Ground-state bootstrap of an anharmonic well in a magnetic field

A spinless particle of unit mass and charge moves in ℝ², with ħ = 1, in a uniform field B = 4 across the plane. H = ½(p − A)² + V, with A = ½B(−y, x) and
  V = 0.5(x² + y²) + (x² + y²)² + 0.1(x² + y²)³ − 2(x³ − 3xy²).
Bound the ground energy E₀ on both sides.

Bounds, including those on V and trial energies, are rounded outwards (lower ones down, upper ones up). Widths, growth factors and percentages come from the printed numbers.

Expanded,
  H = 0.5p_x² + 0.5p_y² − 2xp_y + 2yp_x + 0.1x⁶ + 0.3x⁴y² + 0.3x²y⁴ + 0.1y⁶ + x⁴ + 2x²y² + y⁴ − 2x³ + 6xy² + 2.5x² + 2.5y².
Means are averaged over the symmetry y → −y with complex conjugation. The equations of motion are
  i[H, x] = p_x + 2y
  i[H, y] = p_y − 2x
  i[H, p_x] = 2p_y − 0.6x⁵ − 1.2x³y² − 0.6xy⁴ − 4x³ − 4xy² + 6x² − 6y² − 5x
  i[H, p_y] = −2p_x − 0.6x⁴y − 1.2x²y³ − 0.6y⁵ − 4x²y − 4y³ − 12xy − 5y
and stationarity gives
  O = y: ⟨p_y⟩ − 2⟨x⟩ = 0
  O = p_x: 2⟨p_y⟩ − 0.6⟨x⁵⟩ − 1.2⟨x³y²⟩ − 0.6⟨xy⁴⟩ − 4⟨x³⟩ − 4⟨xy²⟩ + 6⟨x²⟩ − 6⟨y²⟩ − 5⟨x⟩ = 0
  O = xy: ⟨xp_y⟩ + ⟨yp_x⟩ − 2⟨x²⟩ + 2⟨y²⟩ = 0
  O = xp_x: ⟨p_x²⟩ + 2⟨xp_y⟩ + 2⟨yp_x⟩ − 0.6⟨x⁶⟩ − 1.2⟨x⁴y²⟩ − 0.6⟨x²y⁴⟩ − 4⟨x⁴⟩ − 4⟨x²y²⟩ + 6⟨x³⟩ − 6⟨xy²⟩ − 5⟨x²⟩ = 0
  O = yp_y: ⟨p_y²⟩ − 2⟨xp_y⟩ − 2⟨yp_x⟩ − 0.6⟨x⁴y²⟩ − 1.2⟨x²y⁴⟩ − 0.6⟨y⁶⟩ − 4⟨x²y²⟩ − 4⟨y⁴⟩ − 12⟨xy²⟩ − 5⟨y²⟩ = 0
No operator lowers the ground energy, so ⟨O†[H, O]⟩ ≥ 0:
  O = x − iy: −⟨xp_y⟩ + ⟨yp_x⟩ + 2⟨x²⟩ + 2⟨y²⟩ + 1 ≥ 0
  O = p_x + ip_y: −2⟨p_x²⟩ − 2⟨p_y²⟩ + 0.6⟨x⁵p_y⟩ − 0.6⟨x⁴yp_x⟩ + 1.2⟨x³y²p_y⟩ − 1.2⟨x²y³p_x⟩ + 0.6⟨xy⁴p_y⟩ − 0.6⟨y⁵p_x⟩ + 4⟨x³p_y⟩ − 4⟨x²yp_x⟩ + 4⟨xy²p_y⟩ − 4⟨y³p_x⟩ − 6⟨x²p_y⟩ − 12⟨xyp_x⟩ + 6⟨y²p_y⟩ + 5⟨xp_y⟩ − 5⟨yp_x⟩ + 1.8⟨x⁴⟩ + 3.6⟨x²y²⟩ + 1.8⟨y⁴⟩ + 8⟨x²⟩ + 8⟨y²⟩ + 5 ≥ 0
  O = p_x − ip_y: 2⟨p_x²⟩ + 2⟨p_y²⟩ − 0.6⟨x⁵p_y⟩ + 0.6⟨x⁴yp_x⟩ − 1.2⟨x³y²p_y⟩ + 1.2⟨x²y³p_x⟩ − 0.6⟨xy⁴p_y⟩ + 0.6⟨y⁵p_x⟩ − 4⟨x³p_y⟩ + 4⟨x²yp_x⟩ − 4⟨xy²p_y⟩ + 4⟨y³p_x⟩ + 6⟨x²p_y⟩ + 12⟨xyp_x⟩ − 6⟨y²p_y⟩ − 5⟨xp_y⟩ + 5⟨yp_x⟩ + 1.8⟨x⁴⟩ + 3.6⟨x²y²⟩ + 1.8⟨y⁴⟩ + 8⟨x²⟩ + 8⟨y²⟩ + 5 ≥ 0
  O = p_x − ix: −⟨p_x²⟩ + 2⟨xp_y⟩ − 2⟨yp_x⟩ − 0.6⟨x⁶⟩ − 1.2⟨x⁴y²⟩ − 0.6⟨x²y⁴⟩ − 2.5⟨x⁴⟩ − 2.2⟨x²y²⟩ + 0.3⟨y⁴⟩ + 6⟨x³⟩ − 6⟨xy²⟩ + ⟨x²⟩ + 2⟨y²⟩ − 6⟨x⟩ + 3 ≥ 0
  O = p_y − iy: −⟨p_y²⟩ + 2⟨xp_y⟩ − 2⟨yp_x⟩ − 0.6⟨x⁴y²⟩ − 1.2⟨x²y⁴⟩ − 0.6⟨y⁶⟩ + 0.3⟨x⁴⟩ − 2.2⟨x²y²⟩ − 2.5⟨y⁴⟩ − 12⟨xy²⟩ + 2⟨x²⟩ + ⟨y²⟩ + 6⟨x⟩ + 3 ≥ 0
Products of x and p are Weyl-ordered.

The lowest Landau level and V ≥ −0.418, which a sum of squares proves, give E₀ ≥ 1.582.

By themselves, squares O†O with O above weight 3 add nothing, since their leading terms can't cancel. They count in the rows that impose both ⟨O†O⟩ ≥ 0 and ⟨O†[H, O]⟩ ≥ 0. The weights are 1 for x and y and 3 for each momentum. The table has the least and greatest ⟨H⟩ that the constraints allow, for all O up to a weight, from exactly checked semidefinite duals. The width between them is relative to E₀ − min V ≈ 2.87.

constraints | free moments | lower | upper | width | seconds
squares only | 27 | 2.19 | none | — | 0.03
both, weight 3 | 27 | 2.19 | 3.12 | 0.32 | 0.08
both, weight 4 | 48 | 2.4482 | 2.574 | 0.044 | 0.3
both, weight 5 | 76 | 2.4536 | 2.476 | 0.0078 | 0.9
both, weight 6 | 106 | 2.455103 | 2.45547 | 1.3×10⁻⁴ | 5
both, weight 7 | 148 | 2.45511634 | 2.45511682 | 1.7×10⁻⁷ | 21

A trial state with 46 oscillator states a mode gives E₀ ≤ 2.45511638. With constraints left out at weight 5, each bound's distance from the opposite end of the best interval, [2.45511634, 2.45511638], grows by the factor in brackets:

restriction | lower | upper
momenta appear in no product | 2.432 (×15) | 2.94 (×23)
no O above weight 3 mixes variables | 2.424 (×21) | 2.73 (×13)
⟨O†[H, O]⟩ ≥ 0 only to weight 4, stationarity kept | 2.4527 (×1.6) | 2.529 (×3.5)
⟨O†O⟩ only to weight 4 | 2.4517 (×2.3) | 2.535 (×3.8)

With ⟨H⟩ at most the trial state's energy, the constraints bound other means, beside uncertified values.

mean of | certified at weight 5 | an optimum with squares only
L = xp_y − yp_x | [0.119, 0.139] | 1.08
x² + y² | [0.4242, 0.4339] | 0.91
x | [−0.0050, 0.0046] | 0 within 10⁻⁴
x² − y² | [−0.0041, 0.0039] | 0 within 10⁻⁴
(x² + y²)² | [0.367, 0.384] | 0.94

The trial states (x + iy)ᵐ exp(−(x² + y²)/4v) have energies
  m = 0: 0.25/v + 5v + 8v² + 4.8v³ ≤ 2.576 at v = 0.17
  m = 1: 0.5/v − 2 + 10v + 24v² + 19.2v³ ≤ 3.419 at v = 0.16
At B = 0, weight 5 and a trial state put the ground energy in [1.6235, 1.6257], so the diamagnetic shift is in [0.82941, 0.83162]. Keeping the zero-field state adds B²⟨x² + y²⟩/8 ≈ 1.081, which is 30% above the shift's upper bound. In other fields, at weight 5:

B | E₀ | ⟨xp_y − yp_x⟩
2 | [1.8532, 1.8627] | [0.060, 0.074]
6 | [3.261, 3.316] | [0.16, 0.47]
8 | [4.165, 4.232] | [0.19, 0.91]